The monomer–dimer gas on the diamond lattice

The infinite diamond lattice has sites A and B in each cell (r₁,r₂,r₃). The bonds are A–B, A–B(−1,0,0), A–B(0,−1,0), A–B(0,0,−1) and their translates, where a bare letter means cell 0. Dimers cover bonds, no two sharing a site, with activity z = 1. Bound the pressure p = lim (ln Z)/N per site.

Bounds are rounded outwards (lower ones down, upper ones up). Gaps and percentages come from the printed numbers.

By Heilmann–Lieb the matching polynomial's roots are real, with squares x ≤ 4(4 − 1) = 12. So p is the mean of g(x) = ½ ln(1 + x), whose derivatives alternate in sign. By Godsil, ⟨xᵏ⟩ counts closed walks of length 2k on the tree of self-avoiding paths.

From any site, the paths of 1, 2, … steps number 4, 12, 36, 108, 324, and the closed walks of 2, 4, … steps 4, 4² + 4×3 = 28, 4³ + 2×4×12 + 4×3² + 36 = 232, then 2092 and 19864.
With four rings of 6 bonds per cell, the mean first departs from that on the tree of all non-reversing paths at k = 6: 195352 − 12×4/2 = 195328.

For k = 0, 1, …, the moments mₖ = ⟨xᵏ⟩ begin 1, 4, 28, 232, 2092, 19864, 195328, 1969888. The means of (12 − x)xᵏ begin 8, 20, 104, 692, 5240, 43040.

A Gauss, Radau or Lobatto rule replaces the spectrum by a few weighted nodes with the same moments up to order K, fixing none, one or both ends of x's range as nodes. The others are the roots of a polynomial that is orthogonal under the weight which vanishes at those ends. The rule integrates a Hermite interpolant of g, whose remainder has one sign, so rules with a node at 0 give lower bounds and the others upper bounds.
K = 1: Lobatto gives (2/3) g(0) + (1/3) g(12), so p ≥ 0.427.
   Gauss gives g(4), so p ≤ 0.805.
K = 2: Radau gives (3/7) g(0) + (4/7) g(7), so p ≥ 0.594.
   Radau gives (16/19) g(5/2) + (3/19) g(12) ≈ 0.5275 + 0.2025, so p ≤ 0.730.
K = 3: Lobatto gives (9/26) g(0) + (125/221) g(26/5) + (3/34) g(12) ≈ 0 + 0.516 + 0.113, so p ≥ 0.629.
   Gauss, from the roots of x² − 10x + 12, gives 0.6387 g(5 − √13) + 0.3613 g(5 + √13) ≈ 0.279 + 0.409, so p ≤ 0.688.
K = 4: Radau, from the roots of x² − 13x + 33, gives (3/11) g(0) + 0.4832 g((13 − √37)/2) + 0.2441 g((13 + √37)/2) ≈ 0 + 0.361 + 0.287, so p ≥ 0.648.
   Radau, from the roots of x² − 8x + 7, gives (6/11) g(1) + (2/5) g(7) + (3/55) g(12) ≈ 0.189 + 0.416 + 0.070, so p ≤ 0.675.
K = 5: Lobatto, from the roots of 7x² − 76x + 153, gives (4/17) g(0) + 0.43474 g((38 − √373)/7) + 0.29382 g((38 + √373)/7) + (3/83) g(12) ≈ 0 + 0.2826 + 0.3258 + 0.0464, so p ≥ 0.654.
   Gauss, from the roots of x³ − 16x² + 63x − 36, gives 0.4531 g(0.6857) + 0.3741 g(5.181) + 0.1728 g(10.13) ≈ 0.1183 + 0.3407 + 0.2082, so p ≤ 0.668.
K = 6: Radau, from the roots of 27x³ − 511x² + 2728x − 3579, gives (237/1193) g(0) + 0.37632 g(1.9522) + 0.296635 g(6.45566) + 0.128387 g(10.5181) ≈ 0 + 0.20369 + 0.29797 + 0.15688, so p ≥ 0.6585.
   Radau, from the roots of 36x³ − 497x² + 1636x − 743, gives 0.4025 g(0.5390) + 0.3519 g(4.245) + 0.2207 g(9.022) + (237/9529) g(12) ≈ 0.0868 + 0.2916 + 0.2543 + 0.0319, so p ≤ 0.6646.

Gaps are relative to the last row's midpoint, p ≈ 0.661, and some odd K are skipped.
K | p ≥ | p ≤ | gap/p
6 | 0.6585 | 0.6646 | 0.92%
7 | 0.6598 | 0.6629 | 0.47%
8 | 0.6607 | 0.6623 | 0.24%
10 | 0.66126 | 0.66166 | 0.061%
12 | 0.66140 | 0.66151 | 0.017%
14 | 0.661437 | 0.661467 | 0.0045%
16 | 0.6614473 | 0.6614555 | 0.0012%
These rules and 16 exact moments took 2 s. The Mayer series begins 2 − 7 + 116/3 − 523/2 ≈ −227.8, with growing terms. At K = 8, knowing only x ≤ 24 gives p ≤ 0.6626, and having no ceiling p ≤ 0.6629, which multiply the gap by 1.2 and 1.4.

The covered share of the sites is ρ = ⟨zx/(1 + zx)⟩. Its derivatives in x alternate too, and the rules without the top node are Padé approximants. These are the first few.
ρ ≤ 4z/(1 + 4z) = 0.8000
ρ ≥ 4z/(1 + 7z) = 0.5000
ρ ≤ (4z + 12z²)/(1 + 10z + 12z²) ≤ 0.6957
ρ ≥ (4z + 24z²)/(1 + 13z + 33z²) ≥ 0.5957
ρ ≤ (4z + 36z² + 36z³)/(1 + 16z + 63z² + 36z³) ≤ 0.6552
K = 16 gives 0.634930 ≤ ρ ≤ 0.635009. The Bethe approximation, which ignores rings, gives p ≈ 0.661355, and that lies 0.014% of p below the lower bound. As z → ∞, the upper rule for ½⟨ln x⟩ puts the entropy of close-packed dimers at most 0.3235 per site, where the Brègman–Kahn–Lovász bound ln(4!)/8 is 0.3973.